Closed-walk bounds for the Kitaev model on a partly bond-decorated star lattice, K = (3, 1)

Spins 1/2, with their three Pauli matrices Γ, sit on the infinite star lattice with an extra site on each bond of one kind. Its 2D cell has twelve sites (A1 to A6, B1 to B6), and A6(0,1) is A6 shifted by (0,1) cells. Each cell's 15 bonds form two symmetry classes:
class 1, K₁ = 3: A1–B1, A1–B2, A2–B3, A2–B6, A3–B2, A3–B4, A4–B1, A4–B4, A5–B3, A5–B5, A6–B5, A6–B6 (making hexagons)
class 2, K₂ = 1: A1–A2, A3–A6(0,1), A4–A5(−1,1) (original bonds, making dimers)
A site uses a different Γ for each of its bonds in H = Σ K ΓᵢΓⱼ. Bound the ground-state energy per site, e, without assuming a flux sector.

Bounds are rounded outwards (lower ones down, upper ones up), and any percentage after “over” down. Gaps come from the printed bounds.

Kitaev's mapping turns H into free Majorana fermions with conserved bond signs uᵢⱼ = −uⱼᵢ = ±1. For the best signs, e = −⟨|ε|⟩/2, averaged over the eigenvalues ε of Mᵢⱼ = iKuᵢⱼ. Row sums show |ε| ≤ 7. The moments μₙ = ⟨εⁿ⟩ count closed walks, and odd loops cancel against their reverses. Let w₁ be the mean product of iu around these loops, from −1 (π flux) to 1:
w₁: A1–B1–A4–B4–A3–B2, two hexagons a cell
With ΣK² = 19 at A1 and 18 at B1,
  μ₂ = 37/2
  μ₄ = 1045/2
  μ₆ = 33157/2 + 1458w₁
  μ₈ = 1113733/2 + 110808w₁
  μ₁₀ = 38727577/2 + 5985090w₁

Cauchy–Schwarz gives e ≥ −√μ₂/2 ≥ −2.1506. An even polynomial that touches t = |ε| from above at 3 and 6 uses more:
  32076 + 6075t² − 108t⁴ + t⁶ − 26244t = (t − 3)²(t − 6)²(99 + 18t + t²) ≥ 0.
Averaging gives 26244⟨|ε|⟩ ≤ 104612 + 1458w₁, which is at most 106070, at w₁ = 1. So e ≥ −53035/26244 > −2.0209.

For a trial sector, take u = 1 along each bond as listed. Then w₁ = 1, and this sector has μ₄ = 1045/2 and μ₆ = 36073/2. Hölder's inequality gives e ≤ −√(μ₂³/μ₄)/2 ≤ −1.7405, and polynomials under |ε| of degree 8, 12, 16, 20 and 60 give −1.9918, −2.0102, −2.0159, −2.0164 and −2.0165. An uncertified band sum is −2.0165.

Any even polynomial above |ε| on [0, 7] bounds e from below once every loop is given its worst flux. A linear program picks one of each degree, and Sturm's theorem checks it. The last two columns describe the uncertified optimum, and unlike the others use that two loops' signs can fix a third's.
degree | loop types | e ≥ | relative gap to −2.0165 | touches at t | w₁
2 | 0 | −2.1506 | 6.7% | 4.3 | –
4 | 0 | −2.0543 | 1.9% | 3.5, 7.0 | –
6 | 1 | −2.0207 | 0.21% | 3.0, 6.1 | 1
8 | 1 | −2.0188 | 0.11% | 2.9, 6.0, 7.0 | 1
10 | 1 | −2.0174 | 0.045% | 2.9, 4.7, 6.2 | 1
12 | 1 | −2.0169 | 0.020% | 2.8, 4.1, 6.2, 7.0 | 1
14 | 2 | −2.0166 | 0.0050% | 2.6, 3.5, 5.8, 6.4 | 1
16 | 2 | −2.0166 | 0.0050% | 2.6, 3.4, 5.8, 6.3, 7.0 | 1
18 | 3 | −2.0166 | 0.0050% | 2.6, 3.4, 5.4, 6.0, 6.4 | 1
20 | 5 | −2.0166 | 0.0050% | 2.6, 3.4, 4.8, 5.8, 5.9, 6.4, 7.0 | 1

The best lower bound is the table's entry for degree 14, from a separate polynomial that isn't printed. So −2.0166 ≤ e ≤ −2.0165. At degree 20, and using that two loops' signs can fix a third's, w₁ ≤ 0.99 would force e ≥ −2.0158, so over 99% of those hexagons have zero flux.